Bounds on the spread of a 3a₁ hole in H₂CBe

H₂CBe is planar (yz), with C–Be in that order along the twofold axis z. It has C–H = 1.10 Å, C–Be = 1.54 Å and ∠HCBe = 123°. Ĥ is the Coulomb Hamiltonian of 8 electrons (4 more are frozen) in 8 orbitals: 3a₁² 1b₂² 4a₁² 1b₁² of Hartree–Fock (RHF) in cc-pVDZ, and the lowest 4 of the 6 virtual combinations closest to the ANO-RCC-MB space. Its rounded integrals define a finite-basis problem, not the continuum one. Energies are in eV, with totals counted from E(RHF) = −53.503 Eh. The Fock levels are 3a₁ −22.51 (54% on C), 1b₂ −13.79 (54% on C), 4a₁ −12.00 (61% on C), 1b₁ −6.78 (57% on C), 5a₁ −0.25 (96% on Be), 2b₂ 3.43 (95% on Be), 2b₁ 6.53 (57% on Be) and 6a₁ 14.22 (44% on C). Percentages are uncertified weights of orbitals on sets of like atoms and, below, of vectors in excitations i → a of the RHF determinant (only the largest are listed).

ψ is the lowest of 492 ¹A₁ states (in C₂v). An electron is suddenly removed from 3a₁. Bound the probability F(t) that the ion is left less than t above ψ, from k Lanczos steps on the normalized hole state. Their diagonal and off-diagonal elements a_k and b_k are fixed by its first 2k energy moments (ψ comes from an untimed, verified diagonalization). Bounds are rounded outwards. Widths are taken from the printed bounds; other table entries, intermediate steps and diagnostics use unrounded values.

The 3a₁ spin orbital has occupation 0.9954, and its hole spreads over 616 ²A₁ states with mean a₁ = 23.249, against Koopmans' 22.51. The variance, b₁² = 5.281², is 40% 3a₁ 1b₁ → 2b₁, 19% 3a₁ 4a₁ → 5a₁ and 17% 3a₁² → 6a₁. By Cantelli, F(15) ≤ 5.281²/(5.281² + 8.249²) ≈ 0.291 and F(39) ≥ 15.751²/(5.281² + 15.751²) ≈ 0.898.

With a₂ = 37.564 and b₂ = 11.970, the orthonormal polynomials at t = 27 are p₁ = 3.751/5.281 = 0.7103 and p₂ = (−10.564×0.7103 − 5.281)/11.970 = −1.0681. So a line at 27 can hold at most 1/(1 + 0.7103² + 1.0681²) ≈ 0.379. It does so when the Lanczos matrix is extended to 3×3 with the diagonal element 27 − 11.970×0.7103/(−1.0681) ≈ 35.0, which gives the rounded weights 0.5982 at 19.9, 0.3780 at 27 and 0.0238 at 48.9. By the Chebyshev–Markov–Stieltjes inequalities, its weight below t, without and with that line, encloses the true one: F(27) is in [0.598, 0.977]. No gap is needed.

The chain goes on with (a, b) = (48.4, 16.1), (52.0, 24.3), …, and 32 steps take 10 ms. The table bounds F(t), and its last row the most that any cell of a fine partition of the energy axis can hold:
t | k = 1 | k = 2 | k = 4 | k = 8 | k = 16 | k = 32
15 | [0, 0.291] | [0, 0.104] | [0, 0.022] | [0, 0.016] | [0, 0.005] | [0.001, 0.002]
19 | [0, 0.608] | [0, 0.436] | [0, 0.287] | [0, 0.220] | [0.001, 0.160] | [0.004, 0.082]
21 | [0, 0.847] | [0, 0.832] | [0.004, 0.811] | [0.015, 0.790] | [0.096, 0.703] | [0.232, 0.581]
23 | [0, 0.998] | [0.085, 0.956] | [0.337, 0.887] | [0.450, 0.855] | [0.498, 0.842] | [0.561, 0.831]
25 | [0.098, 1] | [0.391, 0.969] | [0.561, 0.923] | [0.645, 0.888] | [0.730, 0.856] | [0.811, 0.837]
27 | [0.335, 1] | [0.598, 0.977] | [0.666, 0.954] | [0.721, 0.923] | [0.794, 0.871] | [0.826, 0.844]
31 | [0.682, 1] | [0.776, 0.990] | [0.790, 0.985] | [0.816, 0.974] | [0.833, 0.962] | [0.844, 0.943]
39 | [0.898, 1] | [0.898, 1] | [0.934, 0.998] | [0.950, 0.995] | [0.963, 0.991] | [0.969, 0.984]
any one line | ≤ 1 | ≤ 0.94 | ≤ 0.82 | ≤ 0.78 | ≤ 0.62 | ≤ 0.39

Diagonalization (uncertified) finds the main lines 0.20 at 19.66 (56% 1b₁² → 6a₁), 0.29 at 20.84 (30% 3a₁ hole), 0.044 at 21.46 (41% 4a₁ 1b₁² → 5a₁²) and 0.23 at 22.99 (38% 1b₂ 4a₁ → 2b₂). The widest interval left, at t = 21, is 0.16 eV from the line at 20.84. At k = 32, the moments prove that no state of the ion holds half of the 3a₁ hole, so the orbital picture fails for it.

For each hole, the same bounds on F at a window's two ends bound the weight in it:
hole | occupation | a₁ | b₁ | k | heaviest Ritz line | window | weight in it
3a₁ | 0.995 | 23.25 | 5.28 | 32 | 0.383 at 20.66 | 19 to 23 | [0.480, 0.827]
1b₂ | 0.997 | 14.41 | 4.85 | 32 | 0.839 at 12.63 | 11 to 15 | [0.839, 0.840]
4a₁ | 0.974 | 12.64 | 4.32 | 32 | 0.899 at 11.44 | 9 to 13 | [0.899, 0.900]
1b₁ | 0.952 | 7.97 | 3.60 | 32 | 0.908 at 7.06 | 5 to 9 | [0.907, 0.909]